The best order of 6 unequal ions in a linear harmonic trap

6 classical particles move on the x axis: 3 of kind A (charge q = 1, trap energy 0.5x²), 1 of kind B (charge q = 1, trap energy 0.5x² − 0.5x) and 2 of kind C (charge q = 3, trap energy 1.5x² − 0.6x). A pair at distance r adds qq′/r. Find the order in the ground state, and enclose its energy E₀.

Bounds, including the cost of other orders, are rounded outwards (lower ones down, upper ones up), and the closest rival's energy down and its slack up. Percentages come from the printed bounds.

In a fixed order each pair energy is convex in x′ − x, so it lies above its tangent at trial positions, a constant force qq′/r². The particles then decouple. With G the net force on one from the others and the linear term, minimizing kx²/2 − Gx, where k = q, gives E ≥ E_trial − Σ (kx − G)²/(2k) for that whole order. Take AAACCB at −2.57, −1.75, −1.03, 0, 1.43, 2.76. For each later particle, a row gives the distance, the pair energy and the force on that particle.
A₁ | 0.82, 1.2195, 1.487 | 1.54, 0.6494, 0.422 | 2.57, 1.1673, 0.454 | 4, 0.75, 0.188 | 5.33, 0.1876, 0.035
A₂ | 0.72, 1.3889, 1.929 | 1.75, 1.7143, 0.98 | 3.18, 0.9434, 0.297 | 4.51, 0.2217, 0.049
A₃ | 1.03, 2.9126, 2.828 | 2.46, 1.2195, 0.496 | 3.79, 0.2639, 0.07
C₄ | 1.43, 6.2937, 4.401 | 2.76, 1.087, 0.394
C₅ | 1.33, 2.2556, 1.696
particle | G | kx | slack
A₁ | −2.586 | −2.57 | 0.00013
A₂ | −1.768 | −1.75 | 0.00016
A₃ | −1.043 | −1.03 | 8.5×10⁻⁵
C₄ | 0.067 | 0 | 0.00075
C₅ | 4.286 | 4.29 | 2.7×10⁻⁶
B₆ | 2.744 | 2.76 | 0.00013
The rows' pair energies sum to 3.9738 + 4.2683 + 4.396 + 7.3807 + 2.2556, and the trap adds 10.0023. The minimum for AAACCB is therefore in [32.2754, 32.2767].

trial for AAACCB | lower | upper | gap/E₀
equal spacing 1.1 from −2.95, matched to the equilibrium | 25.3 | 33.8 | 26%
equilibrium rounded to 0.1 | 31.90 | 32.32 | 1.3%
equilibrium rounded to 0.01 | 32.2754 | 32.2767 | 0.0040%
equilibrium rounded to 0.001 | 32.276447 | 32.276471 | 7.4×10⁻⁵%

The closest rival, AACACB, taken at −2.52, −1.67, −0.56, 0.42, 1.46, 2.77, has the unbalanced forces 0.014, 0.033, −0.104, 0.094, −0.053, 0.016, so it can't go below its energy less its slack, 32.609 − 0.008 = 32.601. Certifying all 60 orders at their equilibria, in interval arithmetic, took 0.05 s. The table has the lowest 14 and the highest two.
rank | order | spacings | E, at least
1 | AAACCB | 0.82, 0.72, 1.03, 1.43, 1.33 | 32.276467
2 | AACACB | 0.85, 1.10, 0.99, 1.03, 1.31 | 32.609
3 | AACCAB | 0.85, 1.12, 1.40, 1.08, 0.90 | 32.676
4 | AACCBA | 0.85, 1.12, 1.40, 1.10, 0.79 | 33.098
5 | ACACAB | 1.28, 1.00, 1.01, 1.07, 0.90 | 33.218
6 | ACAACB | 1.27, 0.97, 0.65, 1.00, 1.31 | 33.240
7 | AAACBC | 0.82, 0.72, 1.03, 1.03, 1.04 | 33.28
8 | ACCAAB | 1.29, 1.40, 0.99, 0.71, 0.87 | 33.48
9 | ACACBA | 1.28, 1.00, 1.01, 1.09, 0.79 | 33.63
10 | AACABC | 0.85, 1.10, 0.96, 0.68, 1.01 | 33.68
11 | AACBCA | 0.85, 1.11, 1.01, 0.99, 1.20 | 33.74
12 | AAABCC | 0.81, 0.70, 0.68, 0.96, 1.46 | 33.82
13 | ACCABA | 1.30, 1.41, 0.99, 0.73, 0.77 | 33.89
14 | AACBAC | 0.85, 1.10, 0.98, 0.63, 1.03 | 34.01
59 | CBCAAA | 1.06, 0.96, 0.95, 0.69, 0.79 | 36.06
60 | CBAAAC | 1.00, 0.59, 0.59, 0.62, 1.01 | 36.24
The first equilibrium's energy is at most 32.276468. So 32.276467 ≤ E₀ ≤ 32.276468, and the ground state is AAACCB. Any other order costs at least 0.33 more, about 1.0% of E₀.